He⁺ in a harmonic well and in an electric field of 0.08, m = 1: a lower bound from the local energy, built term by term

An electron moves at distance r from a nucleus of charge 2 fixed at the origin. A harmonic trap centred on the origin has frequency 0.2 along z and 0 across. An electric field of 0.08 is parallel to z. E is the lowest level with angular momentum 1 about the z axis. In atomic units
  H = −∇²/2 + V, with V = −2/r + 2z/25 + z²/50.
A large variational calculation gives E ≈ −0.492690 (computed). The task is to prove a lower bound without a basis set.

The configurations are |z| ≤ r. The lowest state is unique and has no nodes beyond those that its symmetry forces, so it is χ times a function of r and z, where χ = x + iy. As ∇²χ = 0, ∇²(χf) = χΔf, where Δf = ∇²f + 2∇χ·∇f/χ. Then
  |∇r|² = 1, |∇z|² = 1, ∇r·∇z = z/r, Δr = 4/r, Δz = 0.

The local energy of φ = χ exp(−S) is
  W = Hφ/φ = V + ΔS/2 − |∇S|²/2.
For any state ψ of this form, integration by parts gives ⟨ψ|H − W|ψ⟩ = ∫|∇ψ − ψ∇φ/φ|²/2 ≥ 0, so E ≥ inf W (Barta's inequality). Here S must be finite inside the region. It may have cusps, but no kink across a surface, which would add a delta function to W. W is concave in the coefficients of S, so optimizing them is a convex problem with one constraint for each configuration, and only a few constraints are active. Adding a multiple of f to S changes W at the rate Δf/2 − ∇S·∇f. It can raise the best bound by at most its coefficient times the sum of these rates, weighted by the active constraints' Lagrange multipliers. Limits are for ε → 0⁺. Where W diverges, the constraint is that its leading coefficient is not negative, and the rates are those of that coefficient. The rates use the printed coefficients. Multipliers and optimized values are only computed. The multipliers add up to 1, apart from those where W diverges, and negligible ones are left out. “Proved” means that W ≥ the bound, with its denominators cleared, was verified rigorously for all configurations by Bernstein subdivision. Proved bounds are rounded down, and the gaps and their percentages come from the bounds and E as printed.

Start with S = αr + βz, for which
  W = 2(α − 1)/r − α²/2 − β²/2 − αβz/r + 2z/25 + z²/50.
With β = 0 and α = 1, E ≥ −0.581 is proved, which leaves a gap of 0.088 to the computed E.
At the optimum, the active constraints are:
  (1) r = 1/ε + 2, z = −2 (far away, at 90° to +z): W → −α²/2 − β²/2 − 2/25, multiplier 1
  (2) r = ε, z = 0 (at the origin, at 90° to +z): εW → 2α − 2, multiplier 0.5
Constraint (1) lies on r = 1/ε + ℓ, z = −ℓ for some ℓ, where
  W → −α²/2 − β²/2 − 2ℓ/25 + ℓ²/50.

Each new term comes from a scan of simple ones, with constants sized from the variational wave function. Every candidate in turn is added, with all the coefficients roughly optimized, and one is picked by how much of the gap it closes, with a penalty for a long Δf. The other candidates shown are sampled afterwards, favouring those that gain, but leaving out any that beat it or nearly tie. Pairs of the candidates shown are tried too, though some may be skipped. A pair is kept only if it looks clearly better than those tried that include the term picked and have no tiny coefficient. The search also tries dropping a term that it added earlier, or changing any constant in it. These tries are reported only when they are adopted.

Round 1. About 50 candidates are tried for a term γf, including these:
  f = z³/(3 + r)², Δf = 6z/(3 + r)² − 20z³/(r(3 + r)³) + 6z³/(3 + r)⁴.
  f = 1/(10 + r − z), Δf = −40/(r(10 + r − z)³).
  f = ln(10 + r − z), Δf = 4/(r(10 + r − z)) − 2/(10 + r − z)² + 2z/(r(10 + r − z)²).
  f = z³/(1 + r)², Δf = 6z/(1 + r)² − 20z³/(r(1 + r)³) + 6z³/(1 + r)⁴.
With all the coefficients optimized again:
  f | rates at (1), (2) | weighted sum | best γ | bound
  z³/(3 + r)² | 0, 0 | 0 | no gain (meaning under about 1% of what is left to gain)
  1/(10 + r − z) | 0, −0.02 | −0.01 | −9.6 | −0.524
  ln(10 + r − z) | 0, 0.2 | 0.1 | 1.7 | −0.525
  z³/(1 + r)² | 0, 0 | 0 | no gain
Keep 1/(10 + r − z), so that S = αr + βz + γ/(10 + r − z).
With γ = −9, β = 0.19 and α = 0.923, E ≥ −0.525 is proved, which leaves a gap of 0.032.
At the optimum, the active constraints are:
  (1) r = 3.7, z = −0.9 (at 104° to +z): multiplier 0.63
  (2) r = 1.2, z = 0.032 (at 88° to +z): multiplier 0.37

Round 2. About 45 candidates are tried for a term δf, including these:
  f = z², Δf = 2.
  f = ln(3 + r²), Δf = 10/(3 + r²) − 4r²/(3 + r²)².
  f = ln(5 + z²), Δf = 2/(5 + z²) − 4z²/(5 + z²)².
  f = ln(3 + r), Δf = 4/(r(3 + r)) − 1/(3 + r)².
  f = z³/r, Δf = 6z/r − 8z³/r³.
  f = z²/(10 + r)², Δf = 2/(10 + r)² − 16z²/(r(10 + r)³) + 6z²/(10 + r)⁴.
With all the coefficients optimized again:
  f | rates at (1), (2) | weighted sum | best δ | bound
  z² | 0.84, 0.99 | 0.90 | 0.028 | −0.506
  ln(3 + r²) | −0.21, 0.44 | 0.031 | no gain
  ln(5 + z²) | 0.097, 0.20 | 0.14 | 0.12 | −0.515
  ln(3 + r) | −0.069, 0.13 | 0.0046 | no gain
  z³/r | −0.66, 0.080 | −0.39 | −0.0098 | −0.520
  z²/(10 + r)² | 0.0045, 0.0079 | 0.0058 | 3.1 | −0.513
Keep z², so that S = αr + βz + γ/(10 + r − z) + δz².
With δ = 0.028, γ = −18, β = 0.282 and α = 0.88, E ≥ −0.5069 is proved, which leaves a gap of 0.014.
At the optimum, the active constraints are:
  (1) r = 2.4, z = −1.1 (at 117° to +z): multiplier 0.68
  (2) r = 1.5, z = 0.92 (at 52° to +z): multiplier 0.3
  (3) r = 2, z = −2 (along −z): multiplier 0.02
Constraint (3) lies on r = ℓ, z = −ℓ for some ℓ, where
  W = 2(α − 1)/ℓ + δ − 2ℓ/25 + ℓ²/50 − 2γ/(ℓ(10 + 2ℓ)²) + 4γ/(10 + 2ℓ)³ − (α − β + 2δℓ − 2γ/(10 + 2ℓ)²)²/2.

Round 3. About 45 candidates are tried for a term ηf, including these:
  f = ln(5 + r + z), Δf = 4/(r(5 + r + z)) − 2/(5 + r + z)² − 2z/(r(5 + r + z)²).
  f = z/(3 + r²), Δf = 8r²z/(3 + r²)³ − 14z/(3 + r²)².
  f = rz, Δf = 6z/r. It makes ε²W → −η²/2 at r = 1/ε, z = 0, so η = 0.
  f = ln(20 + r² − z²), Δf = 8/(20 + r² − z²) − 4r²/(20 + r² − z²)² + 4z²/(20 + r² − z²)².
With all the coefficients optimized again:
  f | rates at (1), (2), (3) | weighted sum | best η | bound
  ln(5 + r + z) | 0.024, −0.11, 0.2 | −0.013 | −0.22 | −0.5043
  z/(3 + r²) | 0.036, −0.22, 0.17 | −0.038 | −0.095 | −0.5037
  ln(20 + r² − z²) | −0.0033, 0.090, 0.2 | 0.029 | 0.36 | −0.4986
Keep ln(20 + r² − z²), so that S = αr + βz + γ/(10 + r − z) + δz² + η ln(20 + r² − z²).
With η = 0.35, δ = 0.049, γ = −24, β = 0.3323 and α = 0.7732, E ≥ −0.4987 is proved, which leaves a gap of 0.0060.
At the optimum, the active constraints are:
  (1) r = 1.91, z = 0.58 (at 72° to +z): multiplier 0.49
  (2) r = 3.4, z = −1.8 (at 122° to +z): multiplier 0.43
  (3) r = 0.72, z = −0.72 (along −z): multiplier 0.08

Round 4. About 45 candidates are tried for a term ζf, including these:
  f = z³/(1 + r), Δf = 6z/(1 + r) − 10z³/(r(1 + r)²) + 2z³/(1 + r)³.
  f = z³/(1 + r)².
  f = 1/(3 + r − z), Δf = −12/(r(3 + r − z)³).
  f = z³/(1 + r)³, Δf = 6z/(1 + r)³ − 30z³/(r(1 + r)⁴) + 12z³/(1 + r)⁵.
  f = ln(1 + r − z), Δf = 4/(r(1 + r − z)) − 2/(1 + r − z)² + 2z/(r(1 + r − z)²).
  f = rz. It makes ε²W → −ζ²/2 at r = 1/ε, z = 0, so ζ = 0.
  f = z/(20 + r²), Δf = 8r²z/(20 + r²)³ − 14z/(20 + r²)².
With all the coefficients optimized again:
  f | rates at (1), (2), (3) | weighted sum | best ζ | bound
  z³/(1 + r) | 0.40, −0.22, 0.23 | 0.12 | 0.0014 | −0.4985
  z³/(1 + r)² | 0.13, −0.042, 0.49 | 0.085 | 0.0072 | −0.4982
  1/(3 + r − z) | −0.0078, 0.016, −0.0061 | 0.0026 | 0.32 | −0.4980
  z³/(1 + r)³ | 0.043, −0.011, 0.47 | 0.054 | 0.019 | −0.4981
  ln(1 + r − z) | 0.072, −0.16, 0.083 | −0.027 | −0.027 | −0.4980
  z/(20 + r²) | −0.023, 0.012, 0.052 | −0.0020 | −1.2 | −0.4967
Keep z/(20 + r²), so that S = αr + βz + γ/(10 + r − z) + δz² + η ln(20 + r² − z²) + ζz/(20 + r²).
With ζ = −1.2, η = 0.32, δ = 0.045, γ = −18, β = 0.344 and α = 0.821, E ≥ −0.4968 is proved, which leaves a gap of 0.0041.
At the optimum, the active constraints are:
  (1) r = 3.12, z = −1.23 (at 113° to +z): multiplier 0.54
  (2) r = 2.11, z = 0.97 (at 63° to +z): multiplier 0.32
  (3) r = 1.1, z = −1.1 (along −z): multiplier 0.11
  (4) r = 0.53, z = 0.53 (along +z): multiplier 0.02
  (5) r = 0.4, z = −0.4 (along −z): multiplier 0.01
Constraint (4) lies on r = ℓ, z = ℓ for some ℓ, where
  W = (100α − γ − 100)/(50ℓ) + δ + η/5 + 2ℓ/25 + ℓ²/50 − 7ζℓ/(20 + ℓ²)² + 4ζℓ³/(20 + ℓ²)³ − (α + β + 2δℓ + ζ/(20 + ℓ²) − 2ζℓ²/(20 + ℓ²)²)²/2.

Round 5. About 40 candidates are tried for a term κf, including these:
  f = z²/(20 + r²), Δf = 2/(20 + r²) − 18z²/(20 + r²)² + 8r²z²/(20 + r²)³.
  f = z³/r.
  f = 1/(3 + r − z).
  f = 1/(1 + r − z), Δf = −4/(r(1 + r − z)³).
  f = z²/(10 + r)².
  f = z³/(10 + r)³, Δf = 6z/(10 + r)³ − 30z³/(r(10 + r)⁴) + 12z³/(10 + r)⁵.
With all the coefficients optimized again:
  f | rates at (1), (2), (3), (4), (5) | weighted sum | best κ | bound
  z²/(20 + r²) | 0.0097, −0.019, −0.061, −0.016, 0.011 | −0.0078 | −0.33 | −0.4948
  z³/r | −0.751, 0.305, 2.91, −2.22, 1.70 | −0.015 | no gain
  1/(3 + r − z) | 0.017, −0.014, 0.025, −0.42, −0.15 | −0.0025 | −0.20 | −0.4965
  1/(1 + r − z) | 0.037, 0.00013, 0.11, −3.8, −0.31 | −0.047 | −0.0039 | −0.4966
  z²/(10 + r)² | 0.0019, −0.0029, −0.012, −0.0050, 0.00018 | −0.0013 | −2.5 | −0.4954
  z³/(10 + r)³ | −0.0010, 0.00041, 0.00081, 0.00023, −0.00050 | −0.00032 | −0.60 | −0.4966
Keep z²/(20 + r²), so that S = αr + βz + γ/(10 + r − z) + δz² + η ln(20 + r² − z²) + ζz/(20 + r²) + κz²/(20 + r²).
With κ = −0.33, ζ = −1.54, η = 0.28, δ = 0.0565, γ = −16.8, β = 0.349 and α = 0.835, E ≥ −0.4949 is proved, which leaves a gap of 0.0022.

In all, S = 0.835r + 0.349z − 16.8/(10 + r − z) + 0.0565z² + 0.28 ln(20 + r² − z²) − 1.54z/(20 + r²) − 0.33z²/(20 + r²)
gives E ≥ −0.4949. The gap is 2.5% of the first one. Optimized, all the terms give −0.4948, and leaving out one that was added earlier would give:
  without 1/(10 + r − z): −0.523
  without z²: −0.5099
  without ln(20 + r² − z²): −0.4989
  without z/(20 + r²): −0.4986